Delsarte–Yudin and Cohn–Woo three-point bounds for 29 particles on the sphere S¹⁰ with the Yukawa repulsion exp(−2r)/r

N = 29 classical particles lie on the unit sphere in ℝ¹¹, and r is the chord between two. The energy E sums exp(−2r)/r over all 406 pairs, and E₀ is its minimum.

Bounds are rounded outwards (lower ones down, upper ones up). The percentages that pairs and triples leave or close come from the printed bounds.

Write exp(−2r)/r as f(t), with t = x·y = 1 − r²/2. The zonal polynomials of S¹⁰ are P₁ = t, P₂ = (11t² − 1)/10, P₃ = (13t³ − 3t)/10, P₄ = (65t⁴ − 26t² + 1)/40, … By the addition theorem, each structure factor S_k = 1 + (2/29) Σ_pairs P_k(t) is a sum of squares. For h = Σ c_k P_k,
E = 420.5 c₀ − 14.5 h(1) + Σ_pairs (f − h) + 14.5 Σ_(k≥1) c_k S_k,
so E₀ ≥ 420.5 c₀ − 14.5 h(1) if h ≤ f and c₁, c₂, … ≥ 0.

Where should h touch f? The uniform moments are ⟨t^j⟩ = 0, 1/11, 0, 3/143, … If S₁ to S_m vanished, a particle's 28 partners would have Σ t^j = 29⟨t^j⟩ − 1 = −1, 18/11, −1, −56/143, … up to j = m. Rule m, the Gauss or Radau quadrature for these sums, puts w partners at each root t of a polynomial. As f's derivatives are nonnegative, its Hermite interpolant there is an h ≤ f. Each has c_k ≥ 0, and proves E₀ ≥ 14.5 Σ w f. The last column is the rule's own 1 + Σ w P_(m+1)(t), which no real configuration can make negative. All entries are calculated from the unrounded t and w.
m | polynomial | t (w) | f(t) | lower bound | S_(m+1)
1 | 28t + 1 | −1/28 (28) | 0.03906 | 15.85 | −1.8
2 | (t + 1)(297t − 7) | −1 (1.62), 0.024 (26.38) | 0.009158, 0.04374 | 16.944 | −0.81
3 | 187t² + 110t − 7 | −0.646 (3.72), 0.058 (24.28) | 0.01463, 0.04679 | 17.261 | 1.7
At m = 4, the rule has a root outside (−1, 1). Rule 3 has S₅ = 1.2, S₆ = 0.71, S₇ = 0.99, S₈ = 1.1, S₉ = 1.0, and nothing negative up to k = 16, so by duality those degrees add nothing.

For an explicit h of degree 3, round the nodes to −0.6, −0.6, 0.1, 0.1 (doubled where h is tangent). Calculated unrounded and shown to 6 decimals, f's divided differences are
order 0: 0.015619, 0.015619, 0.050937, 0.050937
order 1: 0.022343, 0.050454, 0.10423
order 2: 0.040158, 0.076823
order 3: 0.052377
h = 0.015619 + 0.022343(t + 0.6) + 0.040158(t + 0.6)² + 0.052377(t + 0.6)²(t − 0.1)
= 0.041596 + 0.083104t + 0.097773t² + 0.052377t³
= 0.050485 + 0.095191 P₁ + 0.088885 P₂ + 0.04029 P₃.
Here f − h = (t + 0.6)²(t − 0.1)² f⁽⁴⁾(ξ)/24 ≥ 0, h(1) = 0.274851 and E₀ ≥ 17.24.

Could real particles follow rule 3? Call its shells A, B. The polynomials ℓ_a = Σ ℓ_ak P_k that are 1 on shell a and 0 on the others are 0.0823 − 1.4203 P₁, 0.9177 + 1.4203 P₁. Sums of their products would be uniform averages, so a pair in shell c, at t, would carry 29 Σ ℓ_ak ℓ_bk P_k(t)/n_k − ℓ_a(1)δ_bc − ℓ_b(1)δ_ac triangles with the other sides a and b, where n_k = 1, 11 counts harmonics. The table uses the unrounded t and ℓ.
ab on c | Gram determinant | count
AA on A | −0.792 | −0.564
AB on A | 0.21 | 3.288
BB on A | 0.571 | 20.988
AA on B | 0.21 | 0.504
AB on B | 0.571 | 3.22
BB on B | 0.99 | 20.056
The count is negative for AA on A. About one particle, each of its B partners would see others at azimuthal cosines −0.652 (×3.22), 0.055 (×20.056), so (from the unrounded values) their structure factors on S⁹ would start 0, 0, 0.15, 1.65, 1.25, 0.68.

For three distinct particles x, y, z let u = x·y, v = x·z, p = y·z − uv and q = (1 − u²)(1 − v²). The zonal polynomials of the azimuths about x become Q₀ = 1, Q₁ = p, Q₂ = (10p² − q)/9, Q₃ = (4p³ − pq)/3, Q₄ = (56p⁴ − 24p²q + q²)/33, Q₅ = (224p⁵ − 140p³q + 15pq²)/99, … Averaged over triples, M_k[i, j] = 27⟨u^i v^j Q_k⟩ + ⟨u^(i+j) (1 − u²)^k⟩ is positive semidefinite, by the same addition theorem, and the Gram determinant requires q ≥ p². A semidefinite program adds this up to total degree D, and interval arithmetic verifies its bound.
D | moments | nearest shells t (w) with w > 0.06, uncertified | lower bound | seconds
6 | 22 | −1 (0.2), −0.61 (3.5), 0.02 (12.6), 0.1 (11.7) | 17.290 | 0.1
8 | 40 | −0.75 (2.2), −0.22 (4.3), 0.07 (21.2), 0.45 (0.2) | 17.3736 | 0.4
10 | 66 | −1 (0.2), −0.72 (2.1), −0.35 (1.1), −0.02 (16.2), 0.16 (8.5) | 17.3912 | 0.3
12 | 101 | …, −0.88 (0.2), −0.66 (2.5), −0.24 (0.5), −0.002 (18.9), 0.2 (5.7) | 17.3983 | 6.7
14 | 146 | −1 (0.1), −0.67 (2.8), 0 (20.1), 0.21 (4.9) | 17.3994 | 7.4
16 | 203 | −1 (0.1), −0.67 (2.8), 0 (20.1), 0.21 (4.9) | no gain | 11

The best of 1000 numerical descents has, numerically, 14 kinds of site, with t from −0.799 to 0.300. Its verified energy gives 17.3994 ≤ E₀ ≤ 17.4349. Random positions average 22.268, so the correlation energy (the amount that the upper bound saves) is 4.833. Pairs alone leave 3.6% of the correlation energy. Triples close 16.7% of that at D = 6, 64.7% at D = 8, 74.9% at D = 10, 79.0% at D = 12, 79.6% at D = 14 and 79.6% at D = 16, leaving 0.73%.

At D = 8 the gain over pairs (uncertified) falls to 49% without M₀, 23% without M₁ and 62% without M₂. It stays above 95% without any one of q ≥ p², M₃ and M₄. At D = 14, S₁ to S₅ are 0, 0.0038, 0.064, 1.8, 0.96 in the relaxed optimum (where 0 means under 10⁻⁴) and 5.9×10⁻⁷, 0.0022, 0.14, 1.7, 1.0 in the trial. On the trial, the certificate's slack comes from penalized triangles (67%), M₂ (13%), M₀ (9%), M₁ (7%) and smaller terms (4%). No pair's slack can exceed the gap, so interval bounds on it show that a ground state has every r ≥ 0.44.